Free energy of the Blume–Capel model on the close-packed triangular bilayer

The infinite close-packed triangular bilayer has sites A and B in each cell (x,y). The bonds are A–A(1,0), A–A(0,1), A–A(1,−1), A–B, A–B(−1,0), A–B(0,−1), B–B(1,0), B–B(0,1), B–B(1,−1) and their translates, where a bare letter means cell 0. Each site has a spin σ = +1, 0 or −1. The Boltzmann weight has a factor (11/10)^(σᵢσⱼ) for each bond. Z sums these weights on a box of N sites with free boundaries. Bound p = lim (ln Z)/N, which is −βf per site.

Bounds are rounded outwards (lower ones down, upper ones up). Gaps and percentages come from the printed numbers.

The best product state found is uniform. Its mean log weight is zero, so its entropy gives p ≥ 1.0986 (Gibbs–Bogoliubov).

Order the sites by y, then x, then letter, and write the weight as a product of one factor W per site, which depends on that site and on a few earlier ones, its shield. Summing over the last site turns its W into a number R(shield), and so on backwards, so each site multiplies Z by between min R and max R. Moving a positive factor from some sites in one W to their translates in another leaves p unchanged, and can make R more even. Each site is numbered 0, and its shield 1, 2, … is the first k of its list, but always includes those before the semicolon, with which it interacts.
A: B(−1,0), A(−1,0), A(1,−1), B(0,−1), A(0,−1); B(1,−1), A(2,−1), B(2,−1)
B: A, B(−1,0), B(1,−1), B(0,−1); B(2,−1), A(2,−1), A(1,−1), A(3,−1)
Shield states are listed up to reversing all spins.

With nothing moved, only the sites that interact with site 0 matter.
A: W = (11/10)^(σ₀σ₁ + σ₀σ₂ + σ₀σ₃ + σ₀σ₄ + σ₀σ₅). The 122 sums run from R(++0−−) = 3 = 3.000 to R(+++++) = 1.6105 + 1 + 0.6209 ≈ 3.231.
B: W = (11/10)^(σ₀σ₁ + σ₀σ₂ + σ₀σ₃ + σ₀σ₄). The 41 sums run from R(++−−) = 3 = 3.000 to R(++++) = 1.464 + 1 + 0.683 = 3.147.
Hence, rounding outwards, 3.000 × 3.000 ≤ e^(2p) ≤ 3.232 × 3.148, and 1.098 ≤ p ≤ 1.160.

At k = 4, move factors from 1,2 of A to 0,1 of B; 1,4 of A to 0,3 of B; 4,5 of A to 0,1 of B; 1,4 of B to 0,4 of A and 3,4 of B to 0,2 of B.
A: W = (11/10)^(σ₀σ₁ + σ₀σ₂ + σ₀σ₃ + σ₀σ₄ + σ₀σ₅) · (86/87)^(σ₁σ₂ + σ₄σ₅) · (70/71)^(σ₁σ₄) · (89/88)^(σ₀σ₄). The 122 sums run from R(++−+0) = 1.193 + 0.975 + 0.796 = 2.964 to R(+−−−−) = 0.7535 + 1.0143 + 1.3654 ≈ 3.133.
B: W = (11/10)^(σ₀σ₁ + σ₀σ₂ + σ₀σ₃ + σ₀σ₄) · (87/86)^(2σ₀σ₁) · (71/70)^(σ₀σ₃) · (88/89)^(σ₁σ₄) · (94/93)^(σ₀σ₂ − σ₃σ₄). The 41 sums run from R(0+−−) = 0.8963 + 0.9894 + 1.0921 ≈ 2.978 to R(+++−) = 1.298 + 1.022 + 0.805 = 3.125.
Hence, rounding outwards, 2.963 × 2.977 ≤ e^(2p) ≤ 3.134 × 3.126, and 1.088 ≤ p ≤ 1.142.

Next, arbitrary moved factors are optimized for each side separately, the lower one by a local search. The upper bound is then the Markov entropy decomposition, which replaces the entropy per site by that of a site given its shield. Gaps are relative to Δ = p − 1.0986, the gain over uniformly random states, which is 0.0109 at the midpoint of the best bounds.
k | shield states | p ≥ | p ≤ | gap/Δ | time
4 | 163 | 1.100 | 1.119 | 174% | 0.1 s
5 | 244 | 1.101 | 1.119 | 165% | 0.2 s
6 | 730 | 1.104 | 1.115 | 101% | 0.4 s
7 | 2,188 | 1.1082 | 1.1107 | 23% | 2 s
8 | 6,562 | 1.1085 | 1.1104 | 17% | 20 s

Adding A(2,−1) for A and A(1,−1) for B at k = 7 divides the gap by 4.4, while adding B(2,−1) for B at k = 5 removes 5.3% of it. The Bethe approximation, 1.1078, lies 6.4% of Δ below the best lower bound. At k = 5, the upper bound is 1.160 with nothing moved, 1.141 with one-site factors and 1.119 with pairs, as with all factors.

The local distribution that attains the k = 8 upper bound has, uncertified, ⟨σᵢσⱼ⟩ = 0.063 and ⟨σᵢ²⟩ = 0.676, against 0 and 0.667 in the product state. With an added weight w^(σᵢ²) for each site, w = 10/11 gives p ≤ 1.0470 and w = 11/10 gives p ≤ 1.1758. As p is convex in ln w, with slope ⟨σᵢ²⟩, chords to p ≥ 1.1085 prove 0.645 ≤ ⟨σᵢ²⟩ ≤ 0.707, averaged over sites.